Bound states of a network with nine attractive vertices and four leads

The wires are AB, AE, BC, BD, CF, EG, HK, IJ, IL, JM of length 1; BE, DF, GH, HI of length 2. Half-infinite leads start at B and C (three of them). A continuous ψ has the energy ∫ψ′² + Σαψ(vertex)², with α = −2 at A, C, D, F, G, H, I, J and M; α = 0 at B, E, K and L. Count the levels λ = −κ² below the continuum, and bound them.

Bounds on λ and κ are rounded outwards (lower ones down, upper ones up), and for the supersolution κ coth κℓ is rounded down and κ/sinh κℓ up. Percentages and factors come from the printed bounds, and are rounded up.

For given vertex values, named after the vertices, the least energy is approached with ψ linear on the wires and nearly constant on the leads:

7B²/2 − D²/2 + 5E²/2 − F²/2 − G²/2 + I²/2 + K² + L² − M² − 2AB − 2AE − 2BC − 2BD − BE − 2CF − DF − 2EG − GH − HI − 2HK − 2IJ − 2IL − 2JM
= (K − H)² + (L − I)² − (M + J)² + (J − I)² − (3/2)(I + H/3)² − (5/6)(H + 3G/5)² − (1/5)(G + 5E)² − (1/2)(D + 2B + F)² + (15/2)(E − 2A/15 − B/15)² − (2/15)(A + 8B)² + 14(B − C/14 + F/14)² − (1/14)(C + 13F)² + 12F².

With seven negative squares, there are exactly seven negative levels.

Cutting every wire at its midpoint lowers all levels, and forcing ψ = 0 at a vertex's neighbours raises the lowest. Either way, each attractive vertex is left at the centre of a star, whose κ solves one equation.

vertex | cut star | pinned star
A, J | κ[2 tanh(κ/2)] = 2, κ ≤ 1.544 | unbound: Σ1/ℓ = 2 ≥ 2
C | κ[3 + 2 tanh(κ/2)] = 2, κ ≤ 0.564 | unbound: Σ1/ℓ = 2 ≥ 2
D, F, G | κ[tanh(κ/2) + tanh(κ)] = 2, κ ≤ 1.362 | κ[coth(κ) + coth(2κ)] = 2, κ ≥ 0.742
H | κ[tanh(κ/2) + 2 tanh(κ)] = 2, κ ≤ 1.005 | unbound: Σ1/ℓ = 2 ≥ 2
I | κ[2 tanh(κ/2) + tanh(κ)] = 2, κ ≤ 1.107 | unbound: Σ1/ℓ = 5/2 ≥ 2
M | κ[tanh(κ/2)] = 2, κ ≤ 2.4 | κ[coth(κ)] = 2, κ ≥ 1.91

So −5.76 ≤ λ₁ ≤ −3.64.

For given vertex values, the least energy plus κ²∫ψ² is a quadratic form. Its matrix Q has the diagonal α + κ×(leads) + Σκ coth κℓ and the off-diagonals −κ/sinh κℓ. At κ = 2.07, (κ coth κℓ, κ/sinh κℓ) is (2.136, 0.531) for ℓ = 1; (2.071, 0.066) for ℓ = 2. Rounded down and applied to (1, 1, 1, 1, 1, 1, 1, 1, 1, 5, 1, 1, 20), Q gives

A: 2.272×1 − 0.531×(1 + 1) = 1.21
B: 10.549×1 − 0.531×(1 + 1 + 1) − 0.066×1 = 8.89
C: 8.482×1 − 0.531×(1 + 1) = 7.42
D: 2.207×1 − 0.531×1 − 0.066×1 = 1.61
E: 6.343×1 − 0.531×(1 + 1) − 0.066×1 = 5.215
F: 2.207×1 − 0.531×1 − 0.066×1 = 1.61
G: 2.207×1 − 0.531×1 − 0.066×1 = 1.61
H: 4.278×1 − 0.066×(1 + 1) − 0.531×1 = 3.615
I: 4.343×1 − 0.066×1 − 0.531×(5 + 1) = 1.091
J: 2.272×5 − 0.531×(1 + 20) = 0.209
K: 2.136×1 − 0.531×1 = 1.605
L: 2.136×1 − 0.531×1 = 1.605
M: 0.136×20 − 0.531×5 = 0.065

Such a positive vector with no negative row (a supersolution) makes Q positive semidefinite, so λ₁ ≥ −4.2849. In general Q has one negative pivot for each level below −κ². Take the pivots from A to M.

At κ = 2.062 they are 2.26, 10.4, 8.42, 2.17, 6.19, 2.16, 2.15, 4.25, 4.32, 2.19, 2.06, 2.06, 0.00011, and at 2.061 the negative one is M's −0.0010, so −4.2519 ≤ λ₁ ≤ −4.2477.
At κ = 1.079 they are 0.722, 5.32, 3.83, 0.335, 2.48, 0.038, 0.070, 0.659, 1.73, 0.325, 0.188, −0.129, 19.1, and at 1.078 the negative ones are K's −2.4 and M's −3.1, so −1.1643 ≤ λ₂ ≤ −1.1620.
At κ = 1.017 they are 0.646, 4.93, 3.55, 0.224, 1.92, −0.322, 0.095, 0.656, 1.59, 0.195, −0.024, 15.9, 0.295, and at 1.016 the negative ones are F's −0.33, K's −0.11 and M's −0.30, so −1.0343 ≤ λ₃ ≤ −1.0322.
At κ = 0.853 they are 0.463, 3.75, 2.81, −0.083, 3.68, 0.295, −1.06, 1.15, 1.29, −0.151, 0.692, 2.72, 0.0055, and at 0.852 the negative ones are D's −0.085, G's −1.1, J's −0.15 and M's −0.0067, so −0.7277 ≤ λ₄ ≤ −0.7259.
At κ = 0.727 they are 0.341, 2.58, 2.20, −0.393, 0.512, −1.87, 0.176, 0.060, −0.983, 1.20, −4.14, 1.92, 0.014, and at 0.726 the negative ones are D's −0.40, F's −2.0, I's −2.9, K's −5.3 and M's −0.0056, so −0.5286 ≤ λ₅ ≤ −0.5270.
At κ = 0.559 they are 0.204, 0.138, −4.63, 2.44, −7.27, 0.028, −1.79, 0.581, 0.609, −1.28, −0.332, 1.42, 0.056, and at 0.558 the negative ones are C's −5.7, E's −7.4, G's −2.1, J's −1.3, K's −0.37 and M's −0.0063, so −0.3125 ≤ λ₆ ≤ −0.3113.
At κ = 0.371 they are 0.091, −6.41, 1.35, −0.233, 18.3, −0.606, −0.413, 0.728, 0.393, −2.34, −0.230, 1.16, 0.015, and at 0.37 the negative ones are B's −6.5, D's −0.24, F's −0.61, G's −0.41, J's −2.4, K's −0.23 and M's −0.0048, so −0.13765 ≤ λ₇ ≤ −0.13690.

Against those upper bounds, κ² of the deepest cut stars overstates the binding energies by at most 36%, a factor of 2.1, a factor of 2.4, a factor of 2.6, a factor of 3.6, a factor of 6.0 and a factor of 9.0, and the supersolution, with κ set just above the numerical ground state's, overstates the first by at most 0.88%.

With R the inverse of the zero-energy form's matrix, changing one α by −1/Rᵥᵥ makes that form singular, and a level passes through zero.

vertex | α | Rᵥᵥ | the count becomes
A | −2 | −13/6 | 6 for α ≥ −20/13 ≈ −1.54
B | 0 | 1/12 | 8 for α < −12
C | −2 | 1/12 | 8 for α < −14
D | −2 | −23/12 | 6 for α ≥ −34/23 ≈ −1.48
E | 0 | 1/12 | 8 for α < −12
F | −2 | 1/12 | 8 for α < −14
G | −2 | −35/12 | 6 for α ≥ −58/35 ≈ −1.66
H | −2 | −9/4 | 6 for α ≥ −14/9 ≈ −1.56
I | −2 | −11/12 | 6 for α ≥ −10/11 ≈ −0.909
J | −2 | 1/12 | 8 for α < −14
K | 0 | −5/4 | 6 for α ≥ 4/5
L | 0 | 1/12 | 8 for α < −12
M | −2 | −11/12 | 6 for α ≥ −10/11 ≈ −0.909